Order of two Bloch levels at M in a hexagonal lattice with plane group p31m

A particle in the infinite continuum has H = −∇² + V, with

V = 0.4 C₁ + 0.2 C₂ − 0.1 C₃
C₁ = cos x + cos y + cos(x − y)
C₂ = sin(2x − y) − sin(x − 2y) − sin(x + y)
C₃ = cos(3x − 2y) + cos(3x − y) + cos(2x − 3y) + cos(2x + y) + cos(x − 3y) + cos(x + 2y)

The coordinates are the phases bᵢ·r of the cell's reciprocal basis, so ∇² = ∂x² + ∂x∂y + ∂y², with energies in units of ħ²b₁²/2m. Reciprocal vectors G = (h, j) have integer entries, and |G|² = h² + hj + j².

At Bloch vector k = (1/2, 0), sector A is even under (x, y) → (−x, −x + y). Sector B is odd under (−x, −x + y). Bound their lowest levels, E_A and E_B, and Δ = E_B − E_A.

Bounds are rounded outwards (lower ones down, upper ones up). Percentages, and bounds on Δ for this V, come from the printed numbers.

Term by term V ≥ −(0.4×3 + 0.2×3 + 0.1×6) = −2.4, and subdividing the cell proves V ≥ v = −0.74.

Sector A has symmetrized waves of kinetic energy 0.25, 0.75, 0.75, …, of which 20 are needed.

function | kinetic energy t | mean square
f₁ = cos(x/2) | 0.25 | 1/2
f₂ = cos(x/2 − y) | 0.75 | 1/2
f₃ = sin(x/2 − y) | 0.75 | 1/2
f₄ = cos(3x/2 − y) + cos(x/2 + y) | 1.75 | 1
f₅ = sin(3x/2 − y) − sin(x/2 + y) | 1.75 | 1
f₆ = cos(3x/2) | 2.25 | 1/2
f₇ = cos(3x/2 − 2y) + cos(x/2 − 2y) | 3.25 | 1
f₈ = sin(3x/2 − 2y) + sin(x/2 − 2y) | 3.25 | 1
f₉ = cos(5x/2 − y) + cos(3x/2 + y) | 4.75 | 1
f₁₀ = sin(5x/2 − y) − sin(3x/2 + y) | 4.75 | 1
f₁₁ = cos(5x/2 − 2y) + cos(x/2 + 2y) | 5.25 | 1
f₁₂ = sin(5x/2 − 2y) − sin(x/2 + 2y) | 5.25 | 1
f₁₃ = cos(5x/2) | 6.25 | 1/2
f₁₄ = cos(3x/2 − 3y) | 6.75 | 1/2
f₁₅ = sin(3x/2 − 3y) | 6.75 | 1/2
f₁₆ = cos(5x/2 − 3y) + cos(x/2 − 3y) | 7.75 | 1
f₁₇ = cos(7x/2 − 2y) + cos(3x/2 + 2y) | 9.25 | 1
f₁₈ = cos(7x/2 − y) + cos(5x/2 + y) | 9.75 | 1
f₁₉ = cos(7x/2 − 3y) + cos(x/2 + 3y) | 10.75 | 1
f₂₀ = cos(5x/2 − 4y) + cos(3x/2 − 4y) | 12.25 | 1

C₁f₁ = (1/2) f₁ + f₂ + (1/2) f₄ + (1/2) f₆
C₂f₁ = (1/2) f₅ − (1/2) f₈ + (1/2) f₁₀
C₃f₁ = (1/2) f₉ + (1/2) f₁₁ + f₁₄ + (1/2) f₁₆ + (1/2) f₁₇ + (1/2) f₁₈
Vf₁ = 0.2 f₁ + 0.4 f₂ + 0.2 f₄ + 0.1 f₅ + 0.2 f₆ − 0.1 f₈ − 0.05 f₉ + 0.1 f₁₀ − 0.05 f₁₁ − 0.1 f₁₄ − 0.05 f₁₆ − 0.05 f₁₇ − 0.05 f₁₈
C₁f₂ = f₁ + (1/2) f₄ + (1/2) f₇
C₂f₂ = −(1/2) f₃ + (1/2) f₁₂ − (1/2) f₁₅
C₃f₂ = (1/2) f₇ + (1/2) f₉ + f₁₃ + (1/2) f₁₇ + (1/2) f₁₉ + (1/2) f₂₀
Vf₂ = 0.4 f₁ − 0.1 f₃ + 0.2 f₄ + 0.15 f₇ − 0.05 f₉ + 0.1 f₁₂ − 0.1 f₁₃ − 0.1 f₁₅ − 0.05 f₁₇ − 0.05 f₁₉ − 0.05 f₂₀

So f₁ has energy θ = 0.25 + 0.2 = 0.45, and squared couplings (after normalization) w₂ = 0.4² = 0.16, w₄ = 0.2²×2 = 0.08, w₅ = 0.1²×2 = 0.02, w₆ = 0.2² = 0.04, w₈ = 0.1²×2 = 0.02, w₉ = 0.05²×2 = 0.005, w₁₀ = 0.1²×2 = 0.02, w₁₁ = 0.05²×2 = 0.005, w₁₄ = 0.1² = 0.01, w₁₆ = 0.05²×2 = 0.005, w₁₇ = 0.05²×2 = 0.005 and w₁₈ = 0.05²×2 = 0.005. Orthogonal to f₁ and f₂, H ≥ t + v ≥ 0.75 − 0.74 = 0.01. So E = −0.019 is a lower bound if the Schur complement of H − E on f₁ and f₂ is nonnegative. Each other function lowers that by at most the product of its couplings over t + v − E, which leaves 1/2 × [[a, b], [b, c]], with
a = 0.469 − 0.1/1.029 − 0.04/1.529 − 0.02/2.529 − 0.025/4.029 − 0.005/4.529 − 0.01/6.029 − 0.005/7.029 − 0.005/8.529 − 0.005/9.029 ≥ 0.3269
c = 0.769 − 0.01/0.029 − 0.08/1.029 − 0.045/2.529 − 0.005/4.029 − 0.02/4.529 − 0.01/5.529 − 0.01/6.029 − 0.005/8.529 − 0.005/10.029 − 0.005/11.529 ≥ 0.3179
|b| = |0.4 − 0.08/1.029 − 0.005/4.029 − 0.005/8.529| ≤ 0.3205
As a > 0 and ac ≥ b², E_A ≥ −0.019. From above, f₁ + u f₂ has energy (0.45 + 0.8 u + 0.75 u²)/(1 + u²), and u = −0.69 gives E_A ≤ 0.173.

Sector B starts at t = 0.25, 1.75, 1.75, …, of which 19 are needed.

function | t | mean square
g₁ = sin(x/2) | 0.25 | 1/2
g₂ = cos(3x/2 − y) − cos(x/2 + y) | 1.75 | 1
g₃ = sin(3x/2 − y) + sin(x/2 + y) | 1.75 | 1
g₄ = sin(3x/2) | 2.25 | 1/2
g₅ = cos(3x/2 − 2y) − cos(x/2 − 2y) | 3.25 | 1
g₆ = sin(3x/2 − 2y) − sin(x/2 − 2y) | 3.25 | 1
g₇ = cos(5x/2 − y) − cos(3x/2 + y) | 4.75 | 1
g₈ = sin(5x/2 − y) + sin(3x/2 + y) | 4.75 | 1
g₉ = sin(5x/2 − 2y) + sin(x/2 + 2y) | 5.25 | 1
g₁₀ = cos(5x/2 − 3y) − cos(x/2 − 3y) | 7.75 | 1
g₁₁ = sin(5x/2 − 3y) − sin(x/2 − 3y) | 7.75 | 1
g₁₂ = cos(7x/2 − 2y) − cos(3x/2 + 2y) | 9.25 | 1
g₁₃ = sin(7x/2 − 2y) + sin(3x/2 + 2y) | 9.25 | 1
g₁₄ = sin(7x/2 − y) + sin(5x/2 + y) | 9.75 | 1
g₁₅ = sin(7x/2) | 12.25 | 1/2
g₁₆ = sin(5x/2 − 4y) − sin(3x/2 − 4y) | 12.25 | 1
g₁₇ = sin(7x/2 − 4y) − sin(x/2 − 4y) | 14.25 | 1
g₁₈ = sin(9x/2 − 2y) + sin(5x/2 + 2y) | 15.25 | 1
g₁₉ = sin(9x/2 − 3y) + sin(3x/2 + 3y) | 15.75 | 1

C₁g₁ = −(1/2) g₁ + (1/2) g₃ + (1/2) g₄
C₂g₁ = (1/2) g₂ + (1/2) g₅ − (1/2) g₇
C₃g₁ = −(1/2) g₈ − (1/2) g₉ + (1/2) g₁₁ + (1/2) g₁₃ + (1/2) g₁₄
Vg₁ = −0.2 g₁ + 0.1 g₂ + 0.2 g₃ + 0.2 g₄ + 0.1 g₅ − 0.1 g₇ + 0.05 g₈ + 0.05 g₉ − 0.05 g₁₁ − 0.05 g₁₃ − 0.05 g₁₄
C₁g₃ = g₁ + g₄ + (1/2) g₆ + (1/2) g₈ + (1/2) g₉
C₂g₃ = (1/2) g₂ + (1/2) g₅ + (1/2) g₁₀ − (1/2) g₁₂
C₃g₃ = −(1/2) g₃ − g₄ + (1/2) g₆ − (1/2) g₁₁ + (1/2) g₁₄ + g₁₅ + (1/2) g₁₆ + (1/2) g₁₇ + (1/2) g₁₈ + (1/2) g₁₉
Vg₃ = 0.4 g₁ + 0.1 g₂ + 0.05 g₃ + 0.5 g₄ + 0.1 g₅ + 0.15 g₆ + 0.2 g₈ + 0.2 g₉ + 0.1 g₁₀ + 0.05 g₁₁ − 0.1 g₁₂ − 0.05 g₁₄ − 0.1 g₁₅ − 0.05 g₁₆ − 0.05 g₁₇ − 0.05 g₁₈ − 0.05 g₁₉

Here θ = 0.25 − 0.2 = 0.05, and w₂ = 0.1²×2 = 0.02, w₃ = 0.2²×2 = 0.08, w₄ = 0.2² = 0.04, w₅ = 0.1²×2 = 0.02, w₇ = 0.1²×2 = 0.02, w₈ = 0.05²×2 = 0.005, w₉ = 0.05²×2 = 0.005, w₁₁ = 0.05²×2 = 0.005, w₁₃ = 0.05²×2 = 0.005 and w₁₄ = 0.05²×2 = 0.005. Keeping g₁ and g₃, with E = −0.039 below 1.75 − 0.74:
a = 0.089 − 0.02/1.049 − 0.04/1.549 − 0.02/2.549 − 0.025/4.049 − 0.005/4.549 − 0.005/7.049 − 0.005/8.549 − 0.005/9.049 ≥ 0.0271
c = 3.678 − 0.02/1.049 − 0.25/1.549 − 0.065/2.549 − 0.08/4.049 − 0.08/4.549 − 0.025/7.049 − 0.02/8.549 − 0.005/9.049 − 0.015/11.549 − 0.005/13.549 − 0.005/14.549 − 0.005/15.049 ≥ 3.4259
|b| = |0.4 − 0.02/1.049 − 0.1/1.549 − 0.02/2.549 − 0.02/4.049 − 0.02/4.549 + 0.005/7.049 − 0.005/9.049| ≤ 0.2994
As a > 0 and ac ≥ b², E_B ≥ −0.039. From above, g₁ + u g₃ has energy (0.05 + 0.8 u + 3.6 u²)/(1 + 2 u²), and u = −0.11 gives E_B ≤ 0.006.

So far −0.212 ≤ Δ ≤ 0.025, which leaves the order open. Now let P project on a sector's n functions of least kinetic energy, listed above or not. Ritz's upper bound ignores the rest. Schur's lower bound keeps the couplings to them, but lowers V to −0.74 among them. Aronszajn's lowers W = V + 0.74 ≥ 0 to WP(PWP)⁻¹PW, and also bounds the second level, which Temple's inequality needs.

sector | n | Ritz (upper) | Schur | Aronszajn | Temple | (upper − best lower)/splitting | time
A | 1 | 0.45 | −0.27 | −0.12 | no bound | 370% | 17 ms
A | 3 | 0.168 | 0.108 | 0.117 | −0.171 | 33% | 20 ms
A | 8 | 0.1364 | 0.1284 | 0.1287 | 0.0431 | 5.0% | 12 ms
A | 19 | 0.13007 | 0.12928 | 0.12930 | 0.11286 | 0.50% | 18 ms
A | 45 | 0.12933419 | 0.12933381 | 0.12933381 | 0.12931362 | 0.00025% | 35 ms
B | 1 | 0.05 | −0.09 | −0.06 | −0.17 | 71% | 10 ms
B | 3 | −0.003 | −0.032 | −0.029 | −0.059 | 17% | 14 ms
B | 8 | −0.0222 | −0.0248 | −0.0248 | −0.0343 | 1.7% | 11 ms
B | 19 | −0.024543 | −0.024600 | −0.024599 | −0.025044 | 0.036% | 29 ms
B | 43 | −0.02459573 | −0.02459584 | −0.02459584 | −0.02459765 | 7.1×10⁻⁵% | 63 ms

Hence −0.15393003 ≤ Δ ≤ −0.15392954, and B is lower. Among all the levels at this k (uncertified), E_A is band 2 and E_B is band 1.

First-order perturbation theory gives Δ = −0.4. Second order gives 0.45 − 0.16/0.5 − 0.1/1.5 − 0.04/2 − 0.02/3 − 0.025/4.5 − 0.005/5 − 0.01/6.5 − 0.005/7.5 − 0.005/9 − 0.005/9.5 ≈ 0.0268 for A, which is provably too low, by about 67% of |Δ|. For B it gives 0.05 − 0.1/1.5 − 0.04/2 − 0.02/3 − 0.025/4.5 − 0.005/5 − 0.005/7.5 − 0.005/9 − 0.005/9.5 ≈ −0.0516, which is provably too low, by about 18% of |Δ|.

By Hellmann–Feynman, ⟨C⟩ is a level's slope in that term's amplitude. The means in the converged states are uncertified, and the last column is proved.

term | mean in f₁ | in state A | in g₁ | in state B | Δ without the term
C₁ | 1/2 | −0.64 | −1/2 | −0.72 | [0.00102, 0.00103]
C₂ | 0 | −0.21 | 0 | −0.18 | [−0.157, −0.156]
C₃ | 0 | 0.04 | 0 | 0.04 | [−0.155, −0.154]

Removing C₁ reverses the order.